The first gap of the optical superlattice 3 cos 4x − 5 cos 6x

An atom on the infinite line has H = −d²/dx² + V with V = 3 cos 4x − 5 cos 6x, of period π, in recoil units. Bound the gap between bands 1 and 2.

Bounds are rounded outwards (lower ones down, upper ones up). Percentages, and bounds on the gap for this V, come from the printed numbers.

V is even, so by Floquet theory gap n lies between the levels aₙ and bₙ that grow out of cos nx and sin nx. Here they are a₁ and b₁, of antiperiod π. Subdividing the period proves V ≥ v = −6.77, against −8 from the amplitudes alone.

a₁ is the lowest level among cos x, cos 3x, cos 5x, …, where
V cos x = 1.5 cos 3x − cos 5x − 2.5 cos 7x
V cos 3x = 1.5 cos x − 2.5 cos 3x + 1.5 cos 7x − 2.5 cos 9x
V cos 5x = −cos x + 1.5 cos 9x − 2.5 cos 11x
V cos 7x = −2.5 cos x + 1.5 cos 3x + 1.5 cos 11x − 2.5 cos 13x
Twice the mean of f(H − E)g, for f and g up to cos 7x, is the matrix

  [1 − E, 1.5, −1, −2.5]
  [1.5, 6.5 − E, 0, 1.5]
  [−1, 0, 25 − E, 0]
  [−2.5, 1.5, 0, 49 − E]

At E = 0.419 its pivots in Gaussian elimination (exact in sign) are 0.581, 2.21, 19.8 and −0.152. As one is negative, min–max gives a₁ < 0.419. On the omitted waves H − E ≥ q² + v − E, where q ≥ 9 is the wave number. So the Schur complement is at least the matrix minus Σ uuᵀ/(q² + v − E), with u each wave's column of couplings. For the lower bound take E = 0.411:

omitted | u | denominator
cos 9x | (0, −2.5, 1.5, 0) | 81 − 6.77 − 0.411 = 73.819
cos 11x | (0, 0, −2.5, 1.5) | 121 − 6.77 − 0.411 = 113.819
cos 13x | (0, 0, 0, −2.5) | 169 − 6.77 − 0.411 = 161.819

The entries that change are
(2, 2): 6.089 − 6.25/73.819 ≈ 6.00433
(2, 3): 0 + 3.75/73.819 ≈ 0.05080
(3, 3): 24.589 − 2.25/73.819 − 6.25/113.819 ≈ 24.50361
(3, 4): 0 + 3.75/113.819 ≈ 0.03295
(4, 4): 48.589 − 2.25/113.819 − 6.25/161.819 ≈ 48.53061

The pivots become 0.589, 2.18, 19.7 and 0.253. As none is negative, a₁ ≥ 0.411.

b₁ is the lowest level among sin x, sin 3x, sin 5x, …, where
V sin x = −1.5 sin 3x + 4 sin 5x − 2.5 sin 7x
V sin 3x = −1.5 sin x + 2.5 sin 3x + 1.5 sin 7x − 2.5 sin 9x
V sin 5x = 4 sin x + 1.5 sin 9x − 2.5 sin 11x
V sin 7x = −2.5 sin x + 1.5 sin 3x + 1.5 sin 11x − 2.5 sin 13x
Up to sin 7x the matrix is

  [1 − E, −1.5, 4, −2.5]
  [−1.5, 11.5 − E, 0, 1.5]
  [4, 0, 25 − E, 0]
  [−2.5, 1.5, 0, 49 − E]

At E = 0.054 its pivots are 0.946, 9.07, 3.60 and −0.360. As one is negative, b₁ < 0.054. For the lower bound take E = 0.047:

omitted | u | denominator
sin 9x | (0, −2.5, 1.5, 0) | 81 − 6.77 − 0.047 = 74.183
sin 11x | (0, 0, −2.5, 1.5) | 121 − 6.77 − 0.047 = 114.183
sin 13x | (0, 0, 0, −2.5) | 169 − 6.77 − 0.047 = 162.183

The entries that change are
(2, 2): 11.453 − 6.25/74.183 ≈ 11.36875
(2, 3): 0 + 3.75/74.183 ≈ 0.05055
(3, 3): 24.953 − 2.25/74.183 − 6.25/114.183 ≈ 24.86793
(3, 4): 0 + 3.75/114.183 ≈ 0.03284
(4, 4): 48.953 − 2.25/114.183 − 6.25/162.183 ≈ 48.89476

The pivots become 0.953, 9.01, 3.61 and 0.137. As none is negative, b₁ ≥ 0.047.

So 0.357 ≤ a₁ − b₁ ≤ 0.372. With other numbers of waves in each sector:

waves | b₁ | a₁ | uncertainty/gap | time
1 | [−0.8, 1.1] | [−0.2, 1.1] | 878% | 2 ms
2 | [−0.19, 0.79] | [0.37, 0.62] | 337% | 2 ms
3 | [0.03, 0.16] | [0.38, 0.58] | 91% | 2 ms
4 | [0.0472, 0.0533] | [0.4118, 0.4185] | 3.5% | 7 ms
5 | [0.0476, 0.0496] | [0.41237, 0.41253] | 0.59% | 3 ms
6 | [0.047748, 0.047820] | [0.41237, 0.41253] | 0.064% | 2 ms
7 | [0.0477508, 0.0477537] | [0.4123773, 0.4123797] | 0.0015% | 3 ms
8 | [0.04775094, 0.04775135] | [0.41237745, 0.41237748] | 0.00012% | 3 ms

The gap therefore lies in [0.36462610, 0.36462654]. Against a₁ ≈ 0.412377, the upper bound from four waves, 0.418499, is 0.006122 too high and the lower one, 0.411842, is 0.000535 too low. Using the smallest denominator throughout would leave it 0.000688 too low. Aronszajn's projection of V − v on the same waves leaves it 0.000312 too low.

A band's Wannier function is centred on x = 0 if its two edges have the same parity, and on π/2 otherwise (Kohn, Zak). Certified with up to 24 waves, and rounded outwards:

band | bottom | top | centre
1 | a₀ ≥ −0.66 | b₁ ≤ 0.05 | π/2
2 | a₁ ≥ 0.41 | b₂ ≤ 1.87 | π/2
3 | a₂ ≥ 4.85 | a₃ ≤ 6.79 | 0

Changing one amplitude:

amplitude of cos 6x | a₁ − b₁
5 | [−0.365, −0.364]
0 | 0, as the period shortens
−2.5 | [0.190, 0.191]
−5 | [0.364, 0.365]
−10 | [0.619, 0.620]
−15 | [0.720, 0.721]